Zero-point energy of SbF₂ with the exact kinetic energy

In SbF₂, let ρ₁ and ρ₂ be the vectors from the central Sb to the two F atoms, in units of 1.921 Å, and θ the angle between them. Put uᵢ = 1/|ρᵢ|, zᵢ = 1 − uᵢ and d = cos θ + 0.094. With the commonest isotopes and the centre of mass removed, in cm⁻¹,

H = −0.2404(∇₁² + ∇₂²) − (0.1944∇₁ + 0.1944∇₂)² + V₁ + V₂ + 0.2404(u₁² + u₂²)(38500d² + 19500d³) + W,
Vᵢ = 335000zᵢ² − 467000zᵢ³ + 20000000zᵢ⁶,
W = 26000z₁z₂ + 7300(z₁u₁d + z₂u₂d).

The potential was fitted to B3LYP/def2-TZVPP gradients near equilibrium, except for the sixth powers, which were added to keep each Vᵢ above most of its quadratic term. The rounded numbers define H. Bound the lowest of its levels E₀ ≤ E₁ ≤ … with zero angular momentum and no exchange symmetry imposed. All claims are about this model, not about experiment.

Bounds, including any figure marked "at least", are rounded outwards (lower ones down, upper ones up), and the coefficients of inequalities in the safe direction. Gaps and percentages come from the printed bounds.

Three steps lead to a solvable operator below H. The term with the sum of gradients is the central Sb atom's kinetic energy, which is nonnegative and is dropped. By Sturm's theorem Vᵢ ≥ 271000zᵢ². And completing squares, 26000z₁z₂ ≥ −13000(z₁² + z₂²) and 7300zᵢuᵢd ≥ −8530zᵢ² − 6500·0.2404uᵢ²d².

At zero angular momentum ψ depends only on the lengths ρᵢ and on c = cos θ, and on ρ₁ρ₂ψ each −∇ᵢ² acts as −∂²/∂ρᵢ² + uᵢ²L², with L² = −∂_c(1 − c²)∂_c. What is left therefore separates, since both bonds see the same angular operator L² + 32000d² + 19500d³. Its lowest levels λ are at least 177.06, 530.65 and 881.59, as found in Legendre polynomials with the potential among high degrees replaced by its minimum.

Each bond is then a Kratzer problem k(−∂²/∂ρ² + λu²) + Dz², with levels D(1 − g/n²) for g = D/k and n = v + ½ + √(g + λ + ¼), v = 0, 1, …. For Sb–F, k = 0.2404 and D = 271000 − 13000 − 8530 = 249470, so g ≈ 1037730 and the lowest has n − √g ≈ 0.587025 and an energy of at least 287.26. Adding the two bonds' energies at the same λ, for quanta (v₁, v₂, angular), gives E₀ ≥ 574.52 from (0, 0, 0), E₁ ≥ 744.16 from (0, 0, 1), E₂ ≥ 912.42 from (0, 0, 2) and E₃ ≥ 1062.74 from (0, 1, 0) (200 ms).

That bound on E₀ is 135.1 under the best upper bound below, or 19% of E₀. In the best trial state below (uncertified), the central atom's kinetic energy accounts for 47.9 of it, the lowered stretching curves for 56.8 and the cross terms for 28.4; the other 2 is gained by relaxing the state.

Temple's inequality needs a bound on E₁ above E₀ ≈ 709.7, and 744.16 leaves a margin of only 35. Call the separable operator H₀. The levels of H₀ + t(H − H₀) rise with t, so a lower bound at one t holds at all larger t, and for H. If at some t a level's Ritz value is under the known bound on the next, Lehmann's method bounds that level and all lower ones from below. Starting from the separable state (0, 0, 2), with 520 functions (29 s):

t | known | Ritz value of the level beneath, at this t | new bounds
0.98 | E₂ ≥ 912.42 | 904.6 | E₁ ≥ 904.6

Now take ρ₁^1098.2 exp(−1097ρ₁) ρ₂^1098.2 exp(−1097ρ₂) (1 − cos θ)^98(1 + cos θ)^82 times a polynomial in ρ₁, ρ₂ and cos θ. All integrals are rational multiples of its norm (4.1 s). The Ritz energy ε is an upper bound, and with E₁ ≥ 904.6 and the variance σ², Temple's lower bound is ε − σ²/(904.6 − ε), provided that the denominator is positive.

degree | functions | ε | σ² | Temple's bound | gap/E₀
0 | 1 | 711.6 | 941.8 | 706.6 | 0.70%
2 | 10 | 709.9 | 294.1 | 708.3 | 0.23%
4 | 35 | 709.6564 | 1.675 | 709.6477 | 0.0012%
6 | 84 | 709.65549 | 0.04006 | 709.65527 | 3.1×10⁻⁵%
8 | 165 | 709.655461 | 0.001235 | 709.655453 | 1.1×10⁻⁶%

So 709.655453 ≤ E₀ ≤ 709.655461 for SbF₂. The harmonic frequencies of this H are 621.11, 602.40 and 200.16, and half their sum, 711.835, is too high by at least 2.1. The best state has ⟨zᵢ⟩ = 0.00197 and ⟨d⟩ = −0.0027, uncertified.

Gaps and ratios use the printed bounds unless stated. Intermediate decimals and uncertified values are each rounded from full precision. The final lower bound is the row of degree 8.